Hydrogen in a hard sphere with a field gradient and a trigonal field

In atomic units and without spin, H = ½p² − 1/r + 0.1(2z² − x² − y²) + 0.02(x³ − 3xy²) in the continuum ball r < 3, with ψ = 0 at its wall. Enclose E, the lowest level with L_z ≡ 1 mod 3 and odd parity in z. Levels are counted within that sector.

Bounds are rounded outwards (lower ones and floors down, upper ones up). Gaps come from the printed numbers.

Split off U = 0.1(2z² − x² − y²) + 0.02(x³ − 3xy²), which is at least −0.9 − 0.54 = −1.44 in the ball. The rest separates, and local energies bound its first levels:
level | orbital (m) | at least | with U = −1.44
1 | 3d (1) | 1.292 | −0.148
2 | 4f (−2) | 2.203 | 0.763
3 | 5g (1) | 3.237 | 1.797
4 | 4d (1) | 3.909 | 2.469

Try f = r²(3 − r)Y(2, 1), where Y(ℓ, m) are normalized spherical harmonics with Condon–Shortley signs.
  (2z² − x² − y²)Y(2, 1) = r²[(2/7)Y(2, 1) + (2√6/7)Y(4, 1)], and ⟨r²⟩ = 252/55.
  (x³ − 3xy²)Y(2, 1) = r³[−(2√7/21)Y(3, −2) − (4√231/231)Y(5, 4) + (2√77/231)Y(5, −2)], and ⟨r³⟩ = 567/55.
With ⟨½p²⟩ = 2 and ⟨1/r⟩ = 1/2, E ≤ 2 − 0.5 + 36/275 ≤ 1.631, and the variance is 1.964. Temple's bound E ≥ ⟨H⟩ − variance/(ρ − ⟨H⟩) needs a floor ρ under level 2 but above ⟨H⟩, and 0.763 is too low.

To raise it, replace U by sU − 1.44(1 − s), so that every level rises with s. A floor ρ for one level then stays valid at larger s. There, each negative root of (H − ρ)v = μ(H − ρ)²v in a basis gives a floor ρ + 1/μ for one of the levels below (Lehmann). With 225 polynomials, and each s chosen beforehand from their Ritz values:
s | floor used | new floors, from level 1 | seconds, given the matrices
0.35 | 2.469 for level 4 | 0.389, 1.263, 2.365 | 0.01
1 | 2.365 for level 3 | 1.356, 2.171 | 0.01
With ρ = 2.171 as the floor for level 2, the single function f gives E ≥ 1.6309 − 1.964/0.5401 ≥ −2.1. Three orthogonal functions, each normalized, do better:
function | row of H | row of H² | coefficient
r²(3 − r)Y(2, 1) | 1.6309, 0.8917, 0.3414 | 4.6234, 10.5369, 2.2035 | 30
r²(3 − r)(r − 21/10)Y(2, 1) | 0.8917, 4.8594, 0.2118 | 10.5369, 45.5062, 2.9562 | −7
r⁴(3 − r)Y(4, 1) | 0.3414, 0.2118, 4.1498 | 2.2035, 2.9562, 28.7350 | −1
That mixture has ⟨H⟩ ≈ 1318.0376/950 ≈ 1.3874, ⟨H²⟩ ≈ 1903.2776/950 ≈ 2.0035 and variance 0.0786, so 1.28 ≤ E ≤ 1.39.

Lehmann's lower bound is Temple's for the best mixture. Here it and Ritz's upper bound use polynomials in r, x, y and z that vanish at the wall, and Δ ≈ 0.815 is the distance to level 2.
degree | functions | Lehmann from 2.171 | Ritz | gap/Δ | seconds, given the matrices
3 | 1 | −2.1 | 1.7 | 4.7 | 0.004
4 | 3 | 1.26 | 1.40 | 0.17 | 0.004
5 | 6 | 1.294 | 1.371 | 0.094 | 0.003
6 | 11 | 1.3503 | 1.3579 | 0.0093 | 0.003
7 | 18 | 1.3546 | 1.3570 | 0.0029 | 0.004
9 | 39 | 1.356718 | 1.356752 | 4.2e-5 | 0.005
11 | 72 | 1.35674928 | 1.35674957 | 3.6e-7 | 0.006
The first floor, 0.763, is below E itself.

The best function has ⟨2z² − x² − y²⟩ ≈ 0.294 (f has 1.31) and ⟨x³ − 3xy²⟩ ≈ −0.418 (f has 0), and its largest weights are 0.9767 on Y(2, 1), 0.0191 on Y(4, 1), 0.0035 on Y(3, −2), 3.6e-4 on Y(5, 4) and 1.4e-4 on Y(5, −2) (uncertified).

Scaling the applied fields:
factor | steps in s | level 2's floor before | after | lower | upper
0.1 | 1 | 2.059 | 2.203 | 1.30315 | 1.30316
0.3 | 1 | 1.771 | 2.200 | 1.32115 | 1.32116
0.7 | 1 | 1.195 | 2.187 | 1.34663 | 1.34664
1 | 2 | 0.763 | 2.171 | 1.35674 | 1.35675
1.3 | 3 | 0.331 | 2.151 | 1.35929 | 1.35930